A moment bootstrap for the Kondo lattice model on the dice lattice at n = 1

Spin-½ electrons move on an infinite two-dimensional lattice with sites A, B and C in each cell. Each site i also has a localized spin ½, labelled i′. Each cell's bonds, with the far end's cell offset in brackets, are A–B, B–A(1,0), C–A(1,0), B–A(0,1), C–A(0,1), C–A(1,1). Coordination numbers are 6 for A, and 3 for B and C.

  H = −Σ_bonds t T_ij + Σ_sites J_K S_i·S_i′,

with T_ij = Σ_σ (c†_iσ c_jσ + h.c.), q_i = n_i − 1 and S_i the spin at i. Here t = 1 and J_K = 0.5. There is n = 1 electron per site, and e is the ground-state energy per site. Which families of operators raise the lower bound on e most?

Bounds on e are rounded outwards (lower ones down, upper ones up). Gaps and percentages come from the rounded bounds.

For any operators O_a, the matrix ⟨O_a† O_b⟩ is positive semidefinite. The expectation values (moments) of a ground state averaged over the symmetries of H, particle–hole included, obey this. So the least energy of all symmetric moments that do, and that have the given density, is a lower bound, which a sum of squares certifies. Sites are named by position, so B10 is site B of cell (1,0). The equations of motion
  [c↑(A11), H] = −[c↑(C00) + c↑(B01) + c↑(C01) + c↑(B10) + c↑(C10) + c↑(B11)] + 0.25(S(A11′)·σ c(A11))↑,
  [c↑(B00), H] = −[c↑(A00) + c↑(A01) + c↑(A10)] + 0.25(S(B00′)·σ c(B00))↑
suggest which O to try, with σ the Pauli matrices.

Positive density matrices on single bonds, kept throughout, give e ≥ −4.0063. At that optimum the amplitudes g = ⟨c†_i↑ c_j↑⟩ around the unprimed orbital of site A have Σg² = 6 × 0.4992² ≈ 1.495, above Pauli's limit ⟨n↑⟩(1 − ⟨n↑⟩) = 0.500 × 0.500 ≈ 0.250. Operators are taken from windows: those of radius 0 to 2, counted in bonds, around the site A00 hold 1, 7 and 13 sites. Taking as O every c_i and c†_i in the largest window gives −1.9525. That optimum has Σg² = 6 × 0.204² ≈ 0.250. The orbital is empty, spin up, spin down or doubly occupied with probabilities 0.061, 0.439, 0.439 and 0.061, for which Cauchy–Schwarz allows 0.439(√0.061 + √0.061)² ≈ 0.107, so no state has these moments. Adding b_iσ = (2n_i,−σ − 1)c_iσ and S_i′ c_i gives −1.7312. With windows of radius 0, 1 and 2 this bound is −4.0063, −1.8289 and −1.7312.

Upper bounds come from trial states. Uncorrelated sites, filled at random so as to minimize just the on-site terms, have energy −0.375. A Fermi sea among frozen local spins (hardly any net spin) gives e ≤ −1.5293. Separate strips holding 7/9 of the bonds, in matrix-product states of bond dimension 50, give e ≤ −1.3853. A gap is the distance from a lower bound to −1.5293, relative to the energy −0.375 + 1.5293 = 1.1543 gained over the uncorrelated sites.

Each round now tries every remaining family and keeps the best. One-site operators fill the window of radius 2, and the others that of radius 1, which has 6 bonds. Here a pair i, j is a bond; a triple i, j, k is any three connected sites; l is two bonds from i. Adjoints and all spin components are included, and an index may be primed. A ground state also has ⟨[H, O]⟩ = 0, which is tried for number-conserving O of low degree whose equation needs no new moments. Each entry is the rise of the rounded lower bound, in percent of the distance 0.2019 from −1.7312 to the upper bound, and 0 stands for anything under 0.05.
family | new moments at first | round 1 | round 2
{n_i, n_i², S_i S_i′, S_i, c†_i c_j} | 103 | 0 | 0
{c_i c_i, c_i c_j} | 14 | 0 | 0
q_i c_j | 24 | 0 | 0
S_i c_j | 75 | 0.3 | kept
c†_i c_j c_j | 24 | 0 | 0
S_i S_j | 39 | 0 | 0.2
S_i b_j | 75 | 0 | 0
q_i b_j | 24 | 0 | 0
c†_i c_j c_k | 188 | 0 | 0
c_i c_l | 33 | 0 | 0
⟨[H, O]⟩ = 0 | 0 | no equations | 0

In the ladder each row adds to those above it. The last columns are some uncertified means at one optimum. Sums and limits use their unrounded values.
added | moments | largest matrix | seconds for this solve alone | lower bound | gap | S_i·S_i′ on A | S_i·S_i′ on B and C | T_ij | Σg² | its Cauchy–Schwarz limit
bonds only | 33 | 10 | <0.1 | −4.0063 | 215% | −0.026 | −0.026 | 1.997 | 1.495 | 0.250
c_i | 35 | 13 | <0.1 | −1.9525 | 37% | −0.639 | −0.639 | 0.817 | 0.250 | 0.107
{b_i, S_i′ c_i} | 57 | 39 | <0.1 | −1.7312 | 17% | −0.039 | −0.307 | 0.811 | 0.247 | 0.250
S_i c_j | 132 | 63 | 0.1 | −1.7305 | 17% | −0.035 | −0.305 | 0.812 | 0.247 | 0.250
S_i S_j | 162 | 63 | 0.1 | −1.7301 | 17% | −0.032 | −0.304 | 0.812 | 0.247 | 0.250
all the others at once | 706 | 213 | 4 | −1.7301 | 17% | −0.032 | −0.304 | 0.812 | 0.247 | 0.250
A spin with six neighbours has Σ_j S_i·S_j ≥ −2. In the row 'bonds only', the unprimed orbital of site A holds a spin with probability 0.502, which allows −1.004, yet the sum is −2.247. The later rows respect this to 0.01 on that orbital.

From the bound −1.7301 after round 2, leaving out {b_i, S_i′ c_i} costs 0.1777; c_i costs 0.1166; S_i c_j costs 0.0011; S_i S_j costs 0.0004.

The gap 0.2008 of the best bound splits among the terms of H by the difference of their uncertified means:
term | coefficient per site | mean in the bound | in the best trial state | part of the gap
S_i·S_i′ on A | 1/6 | −0.0323 | −0.0191 | 0.0022
S_i·S_i′ on B and C | 1/3 | −0.3037 | −0.1345 | 0.0564
T_ij | −2 | 0.8117 | 0.7406 | 0.1422

Result: −1.7301 ≤ e ≤ −1.5293, a gap of 17%.